Hydrogen in a spherical cavity: hypervirial bounds

In atomic units, H = −½∇² − 1/r acts in the 3D continuum region r < 12, with ψ = 0 at r = 12. Use moments of the density to locate E, the lowest level with ℓ = 2, and its force on the wall at r = R = 12, meaning −∂E/∂R at fixed potential. Levels are counted within that sector.

Bounds, including intermediate ones, are rounded outwards (lower ones down, upper ones up), and the e at which the search starts is rounded down. Gaps come from the printed numbers.

With r = 12x and e = 288E, u = r × (radial function) obeys −u″ + Qu = eu, where Q = 6/x² − 24/x. Let ∫u² dx = 1 and w = u′(1)². For g(0) = 0, the commutator with g∂ + ∂g gives ⟨Dg⟩ = g(1)w, where Dg = ½g‴ + 2(e − Q)g′ − Q′g. So
  g = x: w = 2e + 24⟨1/x⟩
  g = x²: w = 4e⟨x⟩ − 12⟨1/x⟩ + 72
  g = x³: w = 6e⟨x²⟩ − 21 + 120⟨x⟩
  g = x⁴: w = 8e⟨x³⟩ − 24⟨x⟩ + 168⟨x²⟩
  g = x⁵: w = 10e⟨x⁴⟩ − 18⟨x²⟩ + 216⟨x³⟩
  g = x⁶: w = 12e⟨x⁵⟩ + 264⟨x⁴⟩
  g = x⁷: w = 14e⟨x⁶⟩ + 33⟨x⁴⟩ + 312⟨x⁵⟩
  g = x⁸: w = 16e⟨x⁷⟩ + 84⟨x⁵⟩ + 360⟨x⁶⟩
If Dg > 0 inside and g(1) ≤ 0, the two sides have opposite signs, so no level has that e. Dg is linear in e, so checking two energies excludes all between. The windows below are placed knowing the levels, from local-energy bounds.

Removing the wall at r = 12 lowers every level, to the Coulomb level n = 2 + 1 = 3, so E ≥ −1²/(2·3²) ≥ −0.05556. The search therefore starts at e = −17.

g = 4x − 37x² + 278x³ − 878x⁴ + 1264x⁵ − 852x⁶ + 221x⁷ has g(1) = 0 and
  x·Dg = e(8x − 148x² + 1668x³ − 7024x⁴ + 12640x⁵ − 10224x⁶ + 3094x⁷) + 540 − 8502x + 54432x² − 170256x³ + 273024x⁴ − 217635x⁵ + 68952x⁶.
At e = −17 that is 540 − 8638x + 56948x² − 198612x³ + 392432x⁴ − 432515x⁵ + 242760x⁶ − 52598x⁷, which stays above 3 on 0 < x < 1, coming closest near x = 0.24.
At e = −11 that is 540 − 8590x + 56060x² − 188604x³ + 350288x⁴ − 356675x⁵ + 181416x⁶ − 34034x⁷, which stays above 0.11 on 0 < x < 1, coming closest near x = 0.51.
This excludes −17 ≤ e ≤ −11.

g = 6x − 73x² + 521x³ − 1807x⁴ + 3187x⁵ − 2999x⁶ + 1450x⁷ − 285x⁸ has g(1) = 0 and
  x·Dg = e(12x − 292x² + 3126x³ − 14456x⁴ + 31870x⁵ − 35988x⁶ + 20300x⁷ − 4560x⁸) + 1020 − 16197x + 105888x² − 360942x³ + 688392x⁴ − 743886x⁵ + 428460x⁶ − 102600x⁷.
At e = −11 that is 1020 − 16329x + 109100x² − 395328x³ + 847408x⁴ − 1094456x⁵ + 824328x⁶ − 325900x⁷ + 50160x⁸, which stays above 0.5 on 0 < x < 1, coming closest near x = 0.76.
At e = −10 that is 1020 − 16317x + 108808x² − 392202x³ + 832952x⁴ − 1062586x⁵ + 788340x⁶ − 305600x⁷ + 45600x⁸, which stays above 0.35 on 0 < x < 1, coming closest near x = 0.51.
This excludes −11 ≤ e ≤ −10.

g = x + 24x³ − 654x⁴ + 3084x⁵ − 6233x⁶ + 6360x⁷ − 3240x⁸ + 658x⁹ has g(1) = 0 and
  x·Dg = e(2x + 144x³ − 5232x⁴ + 30840x⁵ − 74796x⁶ + 89040x⁷ − 51840x⁸ + 11844x⁹) + 24 − 504x + 18576x² − 165384x³ + 666144x⁴ − 1435632x⁵ + 1712160x⁶ − 1063752x⁷ + 268464x⁸.
At e = 1 that is 24 − 502x + 18576x² − 165240x³ + 660912x⁴ − 1404792x⁵ + 1637364x⁶ − 974712x⁷ + 216624x⁸ + 11844x⁹, which stays above 0.13 on 0 < x < 1, coming closest near x = 0.63.
At e = 9 that is 24 − 486x + 18576x² − 164088x³ + 619056x⁴ − 1158072x⁵ + 1038996x⁶ − 262392x⁷ − 198096x⁸ + 106596x⁹, which stays above 6 on 0 < x < 1, coming closest near x = 0.34.
This excludes 1 ≤ e ≤ 9.

Local-energy bounds show that the lowest level is the only one between e = −10 and 1, with the next Δ ≈ 40.7 higher. For each degree of g, linear programs extend chains of excluded windows inwards from those two values until the steps become small, each aimed part of the way to the known level and checked exactly. On what is left, any g with g(1) = 1 puts w between the extremes of Dg.
degree | new windows | e ≥ | e ≤ | gap/Δ | w ≥ | w ≤ | seconds
4 | 0 | −10 | 1 | 0.27 | 26 | 51 | 0.06
6 | 0 | −10 | 1 | 0.27 | 26 | 51 | 0.09
8 | 3 | −10 | 1 | 0.27 | 27 | 50 | 0.2
10 | 13 | −9.12 | −8.90 | 0.0054 | 28.14 | 28.58 | 0.4
12 | 13 | −9.058 | −8.984 | 0.0018 | 28.26 | 28.43 | 0.6
14 | 14 | −9.0007 | −8.9991 | 3.9e-5 | 28.3880 | 28.3912 | 0.8
The best of these give −0.0312525 ≤ E ≤ −0.0312468, and the force w/(2R³) = w/3456 lies between 0.00821412 and 0.00821505.

The eigenfunction has e ≈ −9.00, ⟨1/x⟩ ≈ 1.933, ⟨x⟩ ≈ 0.5671 and ⟨x²⟩ ≈ 0.3456 (uncertified), so the first relation reads w ≈ −18.00 + 46.39 ≈ 28.4.